Effective mass along ∇z from the ground state's density, in a tetragonal lattice with space group P4̄c2

In the infinite continuum, H = −∇² + (∇²√ρ)/√ρ has ground state √ρ, where

ρ = 1 − 0.3 C₁ + 0.2 C₂ + 0.8 C₃
C₁ = cos x + cos y
C₂ = cos x sin 2z − cos y sin 2z
C₃ = sin x sin y sin z

The coordinates are the phases of the reciprocal basis vectors, in which ∇² = ∂x² + ∂y² + 0.25∂z². For small k along ∇z the lowest band is φ|k|². Bound φ = m/m*, which is also a mean-field condensate's superfluid fraction at this density.

Bounds are rounded outwards (lower ones down, upper ones up). Percentages come from the printed numbers.

For periodic u, the state √ρ exp(iκ(z + u)) has energy κ²J, where J = ⟨ρ|∇(z + u)|²⟩ is a mean over the cell. The best u is exact to order κ², so φ = min J/0.25. Subdividing the cell proves 0.08 ≤ ρ ≤ 1.92, so φ ≥ 0.08. By Cauchy–Schwarz, any conserved current also gives a lower bound. A uniform one gives φ ≥ 1/⟨1/ρ⟩ ≥ 0.74, and straight streamlines (Leggett) the mean of each line's harmonic mean, φ ≥ 0.87. At fixed z, ρ averages to 1, so no u(z) improves on φ ≤ 1.

Any u has a residual r = ∇·ρ∇(z + u), and correcting it would lower J by exactly ⟨r (−∇·ρ∇)⁻¹ r⟩. Replacing ρ there by its extremes puts the minimum between J − R/0.08 and J − R/1.92, where R = ⟨r (−∇²)⁻¹ r⟩. These twelve waves are needed, with −∇²f = tf:

wave | t | mean square
f₁ = cos x cos 2z − cos y cos 2z | 2 | 1/2
f₂ = sin x sin y cos z | 2.25 | 1/8
f₃ = sin 2z | 1 | 1/2
f₄ = sin 4z | 4 | 1/2
f₅ = cos 2x cos 2z − cos 2y cos 2z | 5 | 1/2
f₆ = cos 2x sin 2z + cos 2y sin 2z | 5 | 1/2
f₇ = sin 2x sin y cos z + sin x sin 2y cos z | 5.25 | 1/4
f₈ = sin 2x sin y sin z − sin x sin 2y sin z | 5.25 | 1/4
f₉ = cos x cos y sin 4z | 6 | 1/8
f₁₀ = sin 2x sin y sin 3z − sin x sin 2y sin 3z | 7.25 | 1/4
f₁₁ = cos 2x sin 4z + cos 2y sin 4z | 8 | 1/2
f₁₂ = cos 2x cos 2y sin 2z | 9 | 1/8

∇z·∇C₁ = 0, ∇z·∇C₂ = 0.5 f₁ and ∇z·∇C₃ = 0.25 f₂. So u = 0 has r = 0.1 f₁ + 0.2 f₂ and R = 0.1²×(1/2)/2 + 0.2²×(1/8)/2.25 ≈ 0.004722, giving 0.763 ≤ φ ≤ 0.991, which gains nothing from below. Next vary u in f₁ and f₂.

−∇·(C₁∇f₁) = (3/2) f₅
−∇·(C₂∇f₁) = f₄ − 3 f₉ + f₁₁
−∇·(C₃∇f₁) = −(5/8) f₈ + (7/8) f₁₀
−∇·(C₁∇f₂) = (13/8) f₇
−∇·(C₂∇f₂) = (11/16) f₈ + (15/16) f₁₀
−∇·(C₃∇f₂) = (1/16) f₃ − (5/16) f₆ + (9/16) f₁₂

With coefficients c₁ and c₂, J = 0.25 − 0.1 c₁ − 0.05 c₂ + c₁² + 0.28125 c₂². Near its minimum, u = 0.05 f₁ + 0.089 f₂ has J ≈ 0.2453 and
r = −0.00025 f₂ − 0.00445 f₃ − 0.01 f₄ + 0.0225 f₅ + 0.02225 f₆ + 0.0433875 f₇ + 0.0127625 f₈ + 0.03 f₉ − 0.0516875 f₁₀ − 0.01 f₁₁ − 0.04005 f₁₂.
Then R ≈ 0.000359 (its largest parts being 26% from f₁₀, 25% from f₇ and 14% from f₅), so 0.963 ≤ φ ≤ 0.981. The best u has the symmetry of ∇z·∇ρ, and all such waves up to a cutoff give:

symmetrized waves in u | J/0.25 ≤ | φ ≥ | φ ≤ | width/(1 − φ) | time
5 with t ≤ 2.25 | 0.982 | 0.963 | 0.981 | 87% | 6 ms
14 with t ≤ 5 | 0.981 | 0.967 | 0.981 | 67% | 1 ms
35 with t ≤ 10 | 0.9795 | 0.9776 | 0.9794 | 8.7% | 12 ms
79 with t ≤ 17.25 | 0.97927 | 0.97885 | 0.97925 | 1.9% | 5 ms
179 with t ≤ 30 | 0.979220 | 0.979142 | 0.979217 | 0.36% | 16 ms
401 with t ≤ 52.25 | 0.979210 | 0.979198 | 0.979210 | 0.058% | 53 ms
535 with t ≤ 64.25 | 0.9792084 | 0.9792036 | 0.9792083 | 0.023% | 80 ms

So 1.0212331 ≤ m*/m ≤ 1.0212381. Second order in ρ − 1 gives 1 − 0.004722/0.25, which is provably too high, by about 9.2% of 1 − φ. Along ∇x, φ lies in [0.9013, 0.9017], so that direction is heavier.

Changing the modulation gives:

ρ | second order | certified φ
1 − 0.15 C₁ + 0.1 C₂ + 0.4 C₃ | 0.9953 | [0.9951, 0.9952]
1 + 0.2 C₂ + 0.8 C₃ | 0.9811 | [0.9800, 0.9801]
1 − 0.3 C₁ + 0.8 C₃ | 0.9911 | [0.9902, 0.9903]
1 − 0.3 C₁ + 0.2 C₂ | 0.9900 | [0.9896, 0.9897]